Levels of the one-dimensional well x²/(1 + x²)⁵, from integrals of the potential

On the whole line, H = −d²/dx² − g v(x), with v = x²/(1 + x²)⁵. Write its levels as −κ², with κ₁ > κ₂ > …. Bound κ₁ for g = 4, 12, 30, 60, 100 and 300, using only integrals of v and its derivatives. Relative errors are in brackets.

Bounds are rounded outwards (lower ones down, upper ones up). Percentages come from the printed numbers.

The Faddeev–Zakharov trace identities say that Σκ = I₁ + m₀, Σκ³ = I₃ − 3m₂, Σκ⁵ = I₅ + 5m₄ and Σκ⁷ = I₇ − 7m₆. The I are the Korteweg–de Vries integrals below, and mₙ = −∫₀^∞ kⁿ ln|t(k)| dk/π, where t is the transmission amplitude. Since |t| ≤ 1, the mₙ are moments of a positive measure, and dropping them gives bounds that alternate in direction.

Here v′ = 2x/(1 + x²)⁵ − 10x³/(1 + x²)⁶ and v″ = 2(1 − 23x² + 36x⁴)/(1 + x²)⁷. Over the whole line, and enclosed in interval arithmetic,
∫v = 5π/128 ≈ 0.1227185
∫v² = 143π/65536 ≈ 0.006854977
∫v³ = 4845π/33554432 ≈ 0.0004536216
∫v⁴ = 350175π/34359738368 ≈ 0.000032017334
∫v′² = 2015π/131072 ≈ 0.048296426
∫vv′² = 349163π/536870912 ≈ 0.0020431875
∫v″² = 67575π/131072 ≈ 1.619668

I₁ = (1/4)∫gv ≈ 0.03067962g
I₃ = (3/16)∫g²v² ≈ 0.001285308g²
I₅ = (5/32)∫(g³v³ − g²v′²/2) ≈ 0.00007087838g³ − 0.003773158g²
I₇ = (35/256)∫(g⁴v⁴ − 2g³vv′² + g²v″²/5) ≈ 4.377370×10⁻⁶ g⁴ − 0.0005586841g³ + 0.04428780g²

For g ≤ 30 there is exactly one level: I₁ > 0 requires one, a wall at x = 0 removes at most one, and a validated node count finds none on either side of it. So κ₁ lies above I₁ and I₅^(1/5) (if I₅ > 0), and below I₃^(1/3) and I₇^(1/7). Cauchy–Schwarz does better: m₂² ≤ m₀m₄ raises the lower bound, and m₄² ≤ m₂m₆ lowers the upper one. Errors are measured from the middle of the node count's interval.
- g = 4: the four integrals are about 0.122718, 0.0205649, −0.0558343 and 0.673970. So κ₁ is above 0.122 (41%), and below 0.274 (32%) and 0.946 (357%). Cauchy–Schwarz leaves 0.126 (39%) to 0.255 (23%), and node counting gives 0.2070 < κ₁ < 0.2071.
- g = 12: the four integrals are about 0.368155, 0.185084, −0.420857 and 5.50281. So κ₁ is above 0.368 (27%), and below 0.570 (13%) and 1.276 (153%). Cauchy–Schwarz leaves 0.388 (23%) to 0.534 (6.0%), and node counting gives 0.5035 < κ₁ < 0.5036.
- g = 30: the four integrals are about 0.920389, 1.15678, −1.48213 and 28.3202. So κ₁ is above 0.920 (4.5%), and below 1.050 (9.0%) and 1.613 (67%). Cauchy–Schwarz leaves 0.944 (2.0%) to 0.992 (2.9%), and node counting gives 0.9636 < κ₁ < 0.9637.

With any number of levels, κ₁³ ≤ I₃, κ₁⁷ ≤ I₇ and κ₁² ≥ I₅/I₃. If κ₁³ has to exceed I₃/2, then κ₁⁵ + (I₃ − κ₁³)^(5/3) ≥ I₅ is stronger.
- g = 60: the four integrals are about 1.84078, 4.62711, 1.72636 and 95.4910. So κ₁ is below 1.67 (11%) and 1.92 (28%), and above 0.61 (59%). As I₁ exceeds the best upper bound, there are at least two levels. Node counting gives 1.504 < κ₁ < 1.505, and numerically κ ≈ 1.504 and 0.7328, whose cubes make up 82% of I₃.
- g = 100: the four integrals are about 3.06796, 12.8531, 33.1468 and 321.931. So κ₁ is below 2.35 (14%) and 2.29 (12%), and above 1.60 (22%). As I₁ exceeds the best upper bound, there are at least two levels. Node counting gives 2.052 < κ₁ < 2.053, and numerically κ ≈ 2.0527 and 1.4597, whose cubes make up 91% of I₃.
- g = 300: the four integrals are about 9.20389, 115.678, 1574.13 and 24358.1. So κ₁ is below 4.88 (25%) and 4.24 (8.2%), and above 3.68 (6.1%). As I₁ exceeds twice the best upper bound, there are at least three levels. Node counting gives 3.917 < κ₁ < 3.918, and numerically κ ≈ 3.918, 3.688, 1.421 and 0.6161, whose cubes make up 98% of I₃.